Two qubits with XY exchange, and two modes with longitudinal and bond coupling

With Pauli matrices X, Y, Z and untruncated oscillators a and b, in units of a's quantum,
H = X₁X₂ + Y₁Y₂ + a†a + b†b + 0.4(Z₁ − Z₂)(a + a†) + 0.25(X₁X₂ + Y₁Y₂)(b + b†).
Bound the ground energy E from below, by sums of squares and by constraints on the ground state's moments.

Bounds are rounded outwards (lower ones down, upper ones up). Gaps and percentages come from the printed numbers, unless stated otherwise.

H is real and commutes with Z₁Z₂, X₁X₂(−1)^(a†a) and the relabelling (2 → 1, 1 → 2, a → −a). A Ritz state with up to 8 quanta gives E ≤ −2.37169799, which is S ≈ 0.372 below the uncoupled level at −2.000. Dropping the squares A†A with A = 0.4(Z₁ − Z₂) + a and A†A with A = 0.25(X₁X₂ + Y₁Y₂) + b leaves −0.445 + X₁X₂ + Y₁Y₂ + 0.445Z₁Z₂, so E ≥ −2.8900, a gap of 1.4 S.

Any other squares A†A may be dropped too, if what remains acts on the qubits alone. Letting A combine a, a†, b, b† and qubit operators of the same symmetry gives −2.4026, closing 94% of that gap. Further terms in A, the best pair first, with the runners-up in brackets:
X₁X₂a and X₁X₂a†: −2.3947, 96% closed (in their place, the pair with Y₁Y₂a would reach about −2.3947 and that with (i(X₁Y₂b − Y₁X₂b)) −2.4026).

Pruned and rounded, such a certificate is H = R + Σ Qᵢⱼvᵢ†vⱼ, with Q positive semidefinite and given by its lower triangle:
v = (Z₁ − Z₂, i(X₁Y₂ − Y₁X₂), a, a†),
Q = [0.278; −0.25, 0.232; 0.245, −0.153, 0.885; 0.155, −0.153, 0, 0.115].
v = (X₁X₂, Y₁Y₂, b),
Q = [0.253; −0.128, 0.253; 0.25, 0.25, 1].
Expanding reproduces H's terms with oscillators, here up to adjoints and relabelling:
Z₁a: 0.245 + 0.155 = 0.4
X₁X₂b: 0.25
Y₁Y₂b: 0.25
a†a: 0.885 + 0.115 = 1
b†b: 1
iX₁Y₂a: 0.153 − 0.153 = 0
What remains is R = −1.641 + 0.764Z₁Z₂, whose lowest eigenvalue gives E ≥ −2.405. This short version closes 94% of the first gap.

Allowing every A that is linear in the oscillators is the same as minimizing ⟨H⟩ over moments of degree 2 with all ⟨A†A⟩ ≥ 0, and gives −2.37219. An eigenstate also has ⟨[H, O]⟩ = 0, which that optimum violates. Of the most violated cases, these four gain most, with shares from unrounded bounds:
[H, Z₁a] = −0.4 + 0.4Z₁Z₂ − Z₁a + 2i(X₁Y₂a − Y₁X₂a) + 0.5i(X₁Y₂ab + X₁Y₂b†a − Y₁X₂ab − Y₁X₂b†a) has the mean 0.0042. Imposed alone, it closes under 1% of what is left.
[H, iX₁Y₂a] = −0.4(X₁X₂ + Y₁Y₂) + 2(Z₁a − Z₂a) − iX₁Y₂a + 0.5(Z₁ab + Z₁b†a − Z₂ab − Z₂b†a) − 0.8(X₁X₂a² + X₁X₂a†a + Y₁Y₂a² + Y₁Y₂a†a) has the mean 0.0038. Imposed alone, it closes under 1% of what is left.
[H, X₁X₂b] = −0.25 + 0.25Z₁Z₂ − X₁X₂b − 0.8i(X₁Y₂ab + X₁Y₂a†b − Y₁X₂ab − Y₁X₂a†b) has the mean 3.4e-4. Imposed alone, it closes under 1% of what is left.
[H, Y₁Y₂b] = −0.25 + 0.25Z₁Z₂ − Y₁Y₂b − 0.8i(X₁Y₂ab + X₁Y₂a†b − Y₁X₂ab − Y₁X₂a†b) has the mean 3.4e-4. Imposed alone, it closes under 1% of what is left.
A ground state has ⟨O†[H, O]⟩ ≥ 0 as well, since O cannot lower its energy. The cases that limit the fourth moments are
O = a²: ⟨0.8(Z₁a†²a − Z₂a†²a) + 2a†²a²⟩ ≤ 0.
O = ab: ⟨0.4(Z₁a†b†b − Z₂a†b†b) + 0.25(X₁X₂a†b†a + Y₁Y₂a†b†a) + 2a†b†ab⟩ ≤ 0.
O = b²: ⟨0.5(X₁X₂b†²b + Y₁Y₂b†²b) + 2b†²b²⟩ ≤ 0.

In the table O runs over the products whose commutator fits the degree, and ⟨Oᵢ†[H, Oⱼ]⟩ is a positive matrix.
constraints | moments | lower bound | gap/S | time
degree 2: squares | 29 | −2.37219 | 0.0013 | 20 ms
and [H, O] | 29 | −2.37191 | 5.7e-4 | 20 ms
and O†[H, O] | 29 | −2.37191 | 5.7e-4 | 40 ms
degree 4: squares alone | 119 | −2.37219 | 0.0013 | 90 ms
and O†[H, O] for O = a², ab, b² | 119 | −2.3717041 | 1.6e-5 | 0.1 s
and [H, O] | 119 | −2.3717017 | 1.0e-5 | 0.1 s
and O†[H, O] | 119 | −2.37169875* | 2.0e-6 | 0.2 s
*Proved, but the solver was too inaccurate to tell whether these constraints give more.
Squares of degree 4 alone gain nothing, as their quartic terms cannot cancel. The solver's residuals are bounded with the ground state's ‖aᵏψ‖ ≤ 0.8ᵏ and ‖bᵏψ‖ ≤ 0.5ᵏ, which follow from taking those powers for O. Maximizing ⟨H⟩ under the last row's constraints gives E ≤ −2.3716976 with no trial state.

With ⟨H⟩ held below the Ritz bound, the sixth row encloses these moments of the equal mixture of ground states:
moment | first row's optimum (uncertified) | proved
⟨X₁X₂⟩ | −0.952 | [−0.9532, −0.9531]
⟨Y₁Y₂⟩ | −0.952 | [−0.9532, −0.9531]
⟨Z₁a⟩ | −0.173 | [−0.1706, −0.1705]
⟨X₁X₂b⟩ | −0.461 | [−0.4615, −0.4614]
⟨Y₁Y₂b⟩ | −0.461 | [−0.4615, −0.4614]
⟨a²⟩ | 0.138 | [0.1364, 0.1365]
⟨a†a⟩ | 0.043 | [0.0412, 0.0413]
⟨b†b⟩ | 0.228 | [0.2278, 0.2279]